Two bosons and an impurity in a one-dimensional trap

Two identical bosons A of mass 1 and an atom B of mass 4 move on a continuous line, each in a harmonic trap with ħ = ω = 1. Pairs repel by gδ(x − x′), with g(AA) = 5 and g(AB) = 5. E is the third level of even parity of the internal motion, without the centre of mass's ½.

Bounds are rounded outwards (lower ones down, upper ones up). Gaps come from the printed numbers.

In mass-scaled coordinates this is a plane oscillator, where a pair of reduced mass μ makes a δ line of strength γ = g√μ: 5√(1/2) = 3.5355 for AA and 5√(4/5) = 4.4721 for AB. Each ordering fills a wedge of angle φ, with cos²φ = (1/2) × (4/5)/1² = 2/5 (50.768°) for AAB and cos²φ = (4/5) × (4/5)/4² = 1/25 (78.463°) for ABA. Free levels are 1, 3, 3, 5, 5, 5, 7, 7, …, and hard cores on all three pairs give 3 + 180°/78.463° in ABA, so 3 ≤ E ≤ 5.295.

In the free states with (2, 0) and (0, 2) quanta along and across AA, √π V = 3.5355 × [[1, 0], [0, 1/2]] + 2 × 4.4721 × [[17/50, 9/25], [9/25, 11/25]] ≈ [[6.577, 3.220], [3.220, 5.703]], with eigenvalues 2.890 and 9.390, so first order estimates 3 + 9.390/√π = 8.298, beyond even the hard-core value.

Weinstein weakens each line by letting it act on only n Hermite modes. With G their free resolvent, each negative eigenvalue of 1/γ + G(ε) is a level lifted above ε. Take ε = 4.26 and the mode exp(−x²/2), which leaves 3.76 for the motion across. On one line G = Γ(−1.63)/2Γ(−1.13) = 0.1571. Between lines √π G = Σⱼ C(2j, j) 4⁻ʲ cos²ʲφ/(2j + 1 − ε):
AA and AB: −1/3.26 − (1/5)/1.26 + (3/50)/0.74 + (1/50)/2.74 + (7/1000)/4.74 + …, so the whole series gives G = −0.2116
AB and the other AB: −1/3.26 − (1/50)/1.26 + (3/5000)/0.74 + 2.00×10⁻⁵/2.74 + 7.00×10⁻⁷/4.74 + …, so G = −0.1816.
On AA and the normalized sum of the AB modes (whose coupling to AA gains √2), 1/γ + G = [[0.2828 + 0.1571, −0.2992], [−0.2992, 0.2236 + 0.1571 − 0.1816]], with eigenvalues −0.0030 and 0.642. Of three free levels under 4.26, two can stay, so E ≥ 4.26. At 4.31, [[0.474, −0.286], [−0.286, 0.236]] lifts zero of three, too few.

Rayleigh–Ritz with polynomials in each wedge's polar coordinates gives upper bounds. Gaps are relative to the shift from 3, about 1.89.
n | trial functions | lower | upper | gap | time
1 | hard cores | 4.26 | 5.30 | 55% | 70 ms
2 | hard cores | 4.30 | 5.30 | 53% | 80 ms
4 | 45 | 4.865 | 4.889 | 1.3% | 90 ms
8 | 91 | 4.8852 | 4.8890 | 0.20% | 0.13 s
16 | 191 | 4.88803 | 4.88892 | 0.047% | 0.25 s
32 | 305 | 4.88867 | 4.88892 | 0.013% | 0.64 s
So 4.88867 ≤ E ≤ 4.88892. Eight modes give 4.394 without AA (whose trial ⟨V⟩ is 0.064) and 3.726 without AB (whose trial ⟨V⟩ is 0.373).

The same methods enclose the other low levels of this symmetry.
level | free | bounds (lower at n = 8) | all cores hard
lowest | 1 | [2.96760, 2.96856] | 1 + 180°/78.463° ≈ 3.294 in ABA
second | 3 | [3.82234, 3.82248] | 1 + 180°/50.768° ≈ 4.546 in AAB
fourth | 5 | [5.74357, 5.74402] | 3 + 180°/50.768° ≈ 6.546 in AAB
fifth | 5 | [6.8105, 6.8198] | 5 + 180°/78.463° ≈ 7.294 in ABA
sixth | 5 | [6.896067, 6.896095] | 1 + 540°/78.463° ≈ 7.882 in ABA

Scaling all couplings:
g(AA), g(AB) | lower at n = 16 | upper
0.5, 0.5 | 3.47121 | 3.47132
2.5, 2.5 | 4.4829 | 4.4841
10, 10 | 5.10149 | 5.10197
50, 50 | 5.25690 | 5.25710